Certifying the spin gap of a C₁₀H₁₀ cation with one square in the Hubbard model

The neutral parent is C₁₀H₁₀, with the SMILES [CH2]C(=C)C1=C([CH2])C(=C)C1=C. Its 10 carbons, numbered in that order, have one π orbital each, and the 10 bonds are 1–2–3, 4–5–6, 7–8, 9–10, 2–4, 4–9, 5–7 and 7–9. The Hamiltonian is H = −t Σ hᵢⱼ + U Σ nᵢ↑nᵢ↓, where hᵢⱼ = Σσ (c†ᵢσ cⱼσ + h.c.) hops along a bond. Here t = 1 and U = 1.5, so energies are in units of t.

For nine π electrons in this finite lattice model, E(S) is the lowest energy with total spin S. Which spin lies lowest, and by how much?

Bounds are rounded outwards (lower ones down, upper ones up). Gaps and percentages come from the rounded numbers.

The Hückel levels are ±2.4600, ±1.5757, ±1, ±0.6826 and 0 (twice), so nine free electrons leave an open shell, with one in the two orbitals at 0. That level is spanned by |1⟩ − |3⟩ and |1⟩ − |4⟩ + |6⟩ + |10⟩. The table has the first four of the five possible spins.

S | multiplets | free electrons | E(S) ≤ (Lanczos vector)
1/2 | 27,720 | −11.44 | −8.980
3/2 | 19,800 | −10.75 | −8.525
5/2 | 4,950 | −9.07 | −7.333
7/2 | 440 | −6.50 | −5.474

The trial states suggest Δ = E(3/2) − E(1/2) ≈ 0.455, but a positive lower bound on Δ needs a lower bound on E(3/2) above −8.980. We minimize ⟨H⟩ over moments for which ⟨A†B⟩ is a positive semidefinite matrix, and verify the dual solution in interval arithmetic. The sector enters as ⟨A†Z⟩ = 0 for Z = Σnᵢ − 9 and the total Sᶻ − S and S⁺, which annihilate a multiplet's top state. Moments are averaged over the four permutations of the atoms that preserve H. Rung 0 draws A and B from 1, cᵢσ, nᵢ, nᵢ↑nᵢ↓, cᵢ↑cᵢ↓ and the spins Sᵢ, and each later rung adds a family, all together with adjoints, spin-rotated images and i ↔ j.

rung | added | moments | seconds | E(1/2) ≥ | E(3/2) ≥ | Δ ≥ | Δ ≤
0 | – | 337 and 337 | 0.6 | −11.437 | −10.754 | −1.774 | 2.912
1 | nᵢ↓cᵢ↑ on the 10 atoms | 481 and 481 | 0.7 | −9.349 | −8.841 | 0.139 | 0.824
2 | Sᶻᵢcⱼ↑ + S⁻ᵢcⱼ↓ on the 10 bonds | 954 and 954 | 2.8 | −9.136 | −8.653 | 0.327 | 0.611
3 | Sᶻᵢcₖ↑ + S⁻ᵢcₖ↓ on the 13 pairs i, k two bonds apart | 1964 and 1964 | 16 | −9.065 | −8.616 | 0.364 | 0.540
4 | c†c and cc on all 45 pairs (the D, Q and G conditions) | 4393 and 4393 | 180 | −9.019 | −8.552 | 0.428 | 0.494

Rung 1 is the first to prove Δ > 0, and the last bracket is 15% as wide as the expected gap. For the other spins, rung 1 without the condition on S⁺ gives E(S) ≥ −7.620 for all S ≥ 5/2. So the ground state is a doublet, and these bounds put every other spin at least 0.428 higher. The differences of each rung's two lower bounds, 0.508, 0.483, 0.449 and 0.467 from rung 1 on, are only estimates. At rung 3, a rotation-invariant mixture with only ⟨S²⟩ ≥ 15/4 has 931 moments and gives E(3/2) ≥ −9.074, a loss of 0.458. Keeping Sᶻ = 3/2 but dropping the condition on S⁺ gives −8.616, with no loss at these digits.

Some uncertified moments at rung 4, beside the symmetry-averaged trial states', are:

moment | S = 1/2, optimum | S = 1/2, trial | S = 3/2, optimum | S = 3/2, trial
⟨Sᶻ₁⟩ | 0.274 | 0.281 | 0.340 | 0.341
⟨Sᶻ₂⟩ | −0.037 | −0.040 | −0.042 | −0.045
⟨Sᶻ₄⟩ | 0.013 | 0.010 | 0.195 | 0.201
⟨Sᶻ₅⟩ | 0.001 | 0.001 | −0.015 | −0.018
⟨Sᶻ₆⟩ | −0.013 | −0.016 | 0.201 | 0.201
⟨Sᶻ₇⟩ | 0.003 | 0.002 | 0.047 | 0.048
⟨Sᶻ₈⟩ | −0.003 | −0.004 | 0.247 | 0.248
⟨h₁₂⟩ | 1.169 | 1.178 | 1.110 | 1.117
⟨h₂₄⟩ | 0.906 | 0.899 | 0.994 | 0.992
⟨h₄₅⟩ | 0.885 | 0.888 | 0.776 | 0.774
⟨h₅₆⟩ | 1.482 | 1.501 | 1.375 | 1.389
⟨h₅₇⟩ | 0.673 | 0.658 | 0.833 | 0.833
⟨h₇₈⟩ | 1.637 | 1.661 | 1.186 | 1.187
electrons per orbital at −1.0000 | 1.925 | 1.938 | 1.923 | 1.938
electrons per orbital at −0.6826 | 1.882 | 1.908 | 1.008 | 0.997
electrons per orbital at 0.0000 | 0.555 | 0.537 | 0.995 | 0.997
electrons per orbital at 0.6826 | 0.068 | 0.062 | 0.046 | 0.035
electrons per orbital at 1.0000 | 0.043 | 0.039 | 0.059 | 0.056

For other values of U the first rungs give these lower bounds on Δ.

U | E(1/2) ≤ | E(3/2) ≤ | difference | rung 1 | rung 2 | rung 3
1 | −9.702 | −9.190 | 0.512 | 0.349 | 0.448 | 0.467
2 | −8.346 | −7.935 | 0.411 | −0.065 | 0.212 | 0.265
4 | −6.508 | −6.207 | 0.301 | −0.724 | −0.167 | −0.057
8 | −4.758 | −4.558 | 0.200 | −1.323 | −0.497 | −0.332
16 | −3.608 | −3.489 | 0.119 | −1.613 | −0.640 | −0.456